A wire network of seven cells at flux 1/2 per square

· · · · 1 ·
2 3 4 5 6 6
2 3 7 · · ·

Equal digits mark the unit squares of one cell, and thin wires follow the cells' outlines. With f = 1/2 flux quanta per square, bound the lowest eigenvalue λ of (−i d/ds − a)², where a is the vector potential along a wire and junctions are Kirchhoff. In a superconductor, λ sets the Little–Parks shift of Tc.

Bounds are rounded outwards (lower ones down, upper ones up). Percentages come from the printed bounds.

From the picture's lower left corner, the junctions are at A(1, 2), B(2, 2), C(3, 2), D(4, 2), E(5, 2), F(2, 1), G(3, 1), H(4, 1), I(1, 0), J(2, 0). A ring of length P whose flux is δ from an integer costs at least (2πδ/P)². Share out each wire's kinetic energy among rings:

cells enclosed | wires | P | flux | level | share | share×level ≥
1 | DE DE′ | 4 | 1/2 | π²/16 | 1/10 | 0.0616
5 | CD CG DH GH | 4 | 1/2 | π²/16 | 1/10 | 0.0616
1, 6 | DE′ DH EH | 8 | 3/2 | π²/64 | 2/5 | 0.0616
3, 4 | AB AI BC CG FG FJ IJ | 8 | 3/2 | π²/64 | 2/5 | 0.0616
2, 3, 7 | AB AI′ BF FG GJ IJ | 10 | 5/2 | π²/100 | 3/5 | 0.0592

No wire's shares may exceed 1 in all, and each wire collects share×level from every ring through it. The phase θ is for later.

wire | cells beside it | ℓ | θ = 2πf∫x dy | share used | cost per probability
AB | 3 | 1 | 0 | 1 | 0.0616 + 0.0592 = 0.1208
AI | 2, 3 | 2 | −2π | 2/5 | 0.0616
AI′ | 2 | 4 | 0 | 3/5 | 0.0592
BC | 4 | 1 | 0 | 2/5 | 0.0616
BF | 3, 4 | 1 | −2π | 3/5 | 0.0592
CD | 5 | 1 | 0 | 1/10 | 0.0616
CG | 4, 5 | 1 | −3π | 1/2 | 0.0616 + 0.0616 = 0.1232
DE | 1, 6 | 1 | 0 | 1/10 | 0.0616
DE′ | 1 | 3 | −π | 1/2 | 0.0616 + 0.0616 = 0.1232
DH | 5, 6 | 1 | −4π | 1/2 | 0.0616 + 0.0616 = 0.1232
EH | 6 | 4 | −6π | 2/5 | 0.0616
FG | 4, 7 | 1 | 0 | 1 | 0.0616 + 0.0592 = 0.1208
FJ | 3, 7 | 1 | −2π | 2/5 | 0.0616
GH | 5 | 1 | 0 | 1/10 | 0.0616
GJ | 7 | 2 | −3π | 3/5 | 0.0592
IJ | 3 | 1 | 0 | 1 | 0.0616 + 0.0592 = 0.1208

The cheapest wire bounds the whole, so λ ≥ 0.0592, set by AI′, BF and GJ. From above, London's trial state has constant modulus. If its phase winds (0, 1, 1, 0, 1, 1, 1) times around the cells, its loop currents 2πj obey Kirchhoff's equations, with lengths as resistances and winding − flux as the source:

4j₁ − j₆ = −1/2
6j₂ − 2j₃ = 1 − 1
−2j₂ + 6j₃ − j₄ − j₇ = 1 − 1
−j₃ + 4j₄ − j₅ − j₇ = −1/2
−j₄ + 4j₅ − j₆ = 1 − 1/2
−j₁ − j₅ + 6j₆ = 1 − 1
−j₃ − j₄ + 4j₇ = 1 − 1/2

Thus j ≈ (−0.1258, 0.0025, 0.0076, −0.0689, 0.1070, −0.0031, 0.1097), and Σj×(right side) ≈ 0.2057. Times 4π², over the total length 26, this gives λ ≤ 0.3124. The windings (0, 1, 1, 1, 0, 1, 0) give the next-lowest value, 0.3273.

Solving on each wire gives an exact count. The levels below k² number Σ⌊kℓ/π⌋ plus the negative pivots of the Hermitian matrix with diagonal Σ cot kℓ and off-diagonals −Σexp(iθ)/sin kℓ.

Here every kℓ is below π, so only the pivots count.

k | pivots, A to J | count
0.3231 | 4.60, 6.80, 7.50, 8.32, 3.51, 7.17, 7.90, 3.31, 2.23, 0.0038 | 0
0.3232 | 4.60, 6.80, 7.50, 8.32, 3.51, 7.16, 7.90, 3.30, 2.22, −0.0015 | 1

The count gives 0.104393 ≤ λ ≤ 0.104459. The rings reach 57% of that upper bound, and London's exceeds it by 199%.

The three methods at this and other fields:

flux f | rings' bound, best shares | λ | London's bound | windings
1/20 | 0.0120 | 0.0222 to 0.0223 | 0.0226 | (0, 0, 0, 0, 0, 0, 0)
1/10 | 0.0431 | 0.0838 to 0.0839 | 0.0902 | (0, 0, 0, 0, 0, 0, 0)
1/5 | 0.0963 | 0.196 to 0.197 | 0.222 | (0, 0, 1, 0, 0, 1, 0)
3/10 | 0.112 | 0.213 to 0.214 | 0.274 | (0, 1, 1, 0, 0, 1, 0)
2/5 | 0.0605 | 0.156 to 0.157 | 0.294 | (0, 1, 1, 1, 0, 1, 0)
1/2 | 0.0601 | 0.104393 to 0.104459 | 0.313 | (0, 1, 1, 0, 1, 1, 1)